A particle in a polyiamond of 30 triangles

·· ▼A ▲B ▼C ▲D ▼E ▲F ▼G ▲H
▼I ▲J ▼K ▲L ▼M ▲N ▼O ▲P ··
▲Q ▼R ▲S ▼T ▲U ▼V ▲W ▼X ··
·· ·· ▼Y ▲Z ▼a ▲b ▼c ·· ··
·· ·· ·· ▼d ·· ·· ·· ·· ··

These equilateral triangles of side 1 are joined along their common edges. Bound the lowest eigenvalue λ₁ of the continuum −∇² with hard walls. Where is the particle?

Bounds are rounded outwards (lower ones down, upper ones up), and the tabulated levels μ are rounded down. Gaps come from the printed bounds.

The area is 15√3/2, so Faber–Krahn gives λ₁ ≥ 1.398. Along the three lattice directions, chord lengths ℓ are at most (5, 4, 4) in N, U and V; (4, 4, 4) in D, L, M, S and T; (5, 4, 3) in F, O, Z and a. Each chord costs at least π²/ℓ², |∇ψ|² is 2/3 of the three squared derivatives' sum, and no triangle, listed or not, has a smaller Σ1/ℓ² than the first, so λ₁ ≥ (2π²/3)(1/25 + 1/16 + 1/16) ≥ 1.085.

Crouzeix–Raviart functions are linear on each triangle and match only at edge midpoints. Their lowest level μ obeys μu = 16u − 4s, where s sums u over the other edges of an edge's two triangles. By Collatz–Wielandt, the largest s/u for any positive u on the 36 inner edges bounds μ from below:

edge | u | s | s/u ≤
AB | 23 | 31 + 52 = 83 | 3.609
BC | 31 | 23 + 52 + 37 = 112 | 3.613
BK | 52 | 23 + 31 + 56 + 79 = 189 | 3.635
CD | 37 | 31 + 36 + 67 = 134 | 3.622
DE | 36 | 37 + 67 + 27 = 131 | 3.639
DM | 67 | 37 + 36 + 88 + 83 = 244 | 3.642
EF | 27 | 36 + 21 + 41 = 98 | 3.630
FG | 21 | 27 + 41 + 6 = 74 | 3.524
FO | 41 | 27 + 21 + 66 + 35 = 149 | 3.635
GH | 6 | 21 | 3.500
IJ | 28 | 56 + 45 = 101 | 3.608
JK | 56 | 52 + 28 + 45 + 79 = 204 | 3.643
JR | 45 | 28 + 56 + 27 + 53 = 164 | 3.645
KL | 79 | 52 + 56 + 88 + 90 = 286 | 3.621
LM | 88 | 67 + 79 + 90 + 83 = 319 | 3.625
LT | 90 | 79 + 88 + 75 + 86 = 328 | 3.645
MN | 83 | 67 + 88 + 66 + 80 = 301 | 3.627
NO | 66 | 41 + 83 + 80 + 35 = 239 | 3.622
NV | 80 | 83 + 66 + 81 + 61 = 291 | 3.638
OP | 35 | 41 + 66 + 18 = 125 | 3.572
PX | 18 | 35 + 30 = 65 | 3.612
QR | 27 | 45 + 53 = 98 | 3.630
RS | 53 | 45 + 27 + 75 + 44 = 191 | 3.604
ST | 75 | 90 + 53 + 44 + 86 = 273 | 3.640
SY | 44 | 53 + 75 + 30 = 158 | 3.591
TU | 86 | 90 + 75 + 81 + 67 = 313 | 3.640
UV | 81 | 80 + 86 + 67 + 61 = 294 | 3.630
Ua | 67 | 86 + 81 + 42 + 35 = 244 | 3.642
VW | 61 | 80 + 81 + 30 + 30 = 221 | 3.623
WX | 30 | 18 + 61 + 30 = 109 | 3.634
Wc | 30 | 61 + 30 + 18 = 109 | 3.634
YZ | 30 | 44 + 42 + 20 = 106 | 3.534
Za | 42 | 67 + 30 + 20 + 35 = 152 | 3.620
Zd | 20 | 30 + 42 = 72 | 3.600
ab | 35 | 67 + 42 + 18 = 127 | 3.629
bc | 18 | 30 + 35 = 65 | 3.612

So μ ≥ 16 − 4×164/45 = 64/45, from JR and LT. Liu's bound 1/λ₁ ≤ 1/μ + (0.1893h)² allows for what such functions miss on triangles of side h. With h = 1 it gives λ₁ ≥ 1.353. From above, take a continuous piecewise linear ψ with these values on the lattice with h = 1/2, where dots lie on the wall:

     ·   ·   ·   ·   ·   ·   ·   ·   ·
       ·   3   6   7   7   6   3   0   ·
 ·   ·   ·   8  13  14  12   8   ·   ·   ·
   ·   3   8  15  18  18  14   7   ·
     ·   7  13  18  20  18  12   5   ·
   ·   3   8  14  18  18  14   7   ·
 ·   ·   ·   8  13  14  12   7   ·
           ·   6   8   7   5   ·
             ·   2   ·   ·   ·
               ·   ·
                 ·

With Σψ² = 5413 and Σψψ′ = 14550 over neighbouring pairs, λ₁ ≤ 32(16239 − 14550)/(16239 + 14550) ≤ 1.756. On finer meshes, the same two methods give:

h | edges | μ | lower | upper | gap/upper | time
1/2 | 162 | 1.592 | 1.569 | 1.745 | 10% | 9 ms
1/4 | 684 | 1.630 | 1.624 | 1.684 | 3.6% | 20 ms
1/8 | 2808 | 1.644 | 1.642 | 1.664 | 1.3% | 50 ms
1/16 | 11376 | 1.6494 | 1.6490 | 1.6569 | 0.48% | 0.7 s (also bounding λ₂ to λ₅)

Given λ₂ ≥ 4.05 from the last mesh, Lehmann–Goerisch with 2385 quartic functions narrows this to 1.652940 ≤ λ₁ ≤ 1.652968.

From the largest down, the probabilities in the best trial state, and in brackets those of the Crouzeix–Raviart eigenvector at h = 1 (both uncertified), are L 11.0% (11.0%), T 10.8% (10.6%), M 10.4% (9.5%), U 10.1% (9.2%), N 9.9% (8.7%), V 9.6% (8.3%), K 4.7% (6.0%), S 4.3% (5.1%), D 3.7% (3.6%), a 3.7% (3.7%), O 3.7% (3.5%), W 3.2% (2.7%) and the other 18 together 14.9% (18.1%).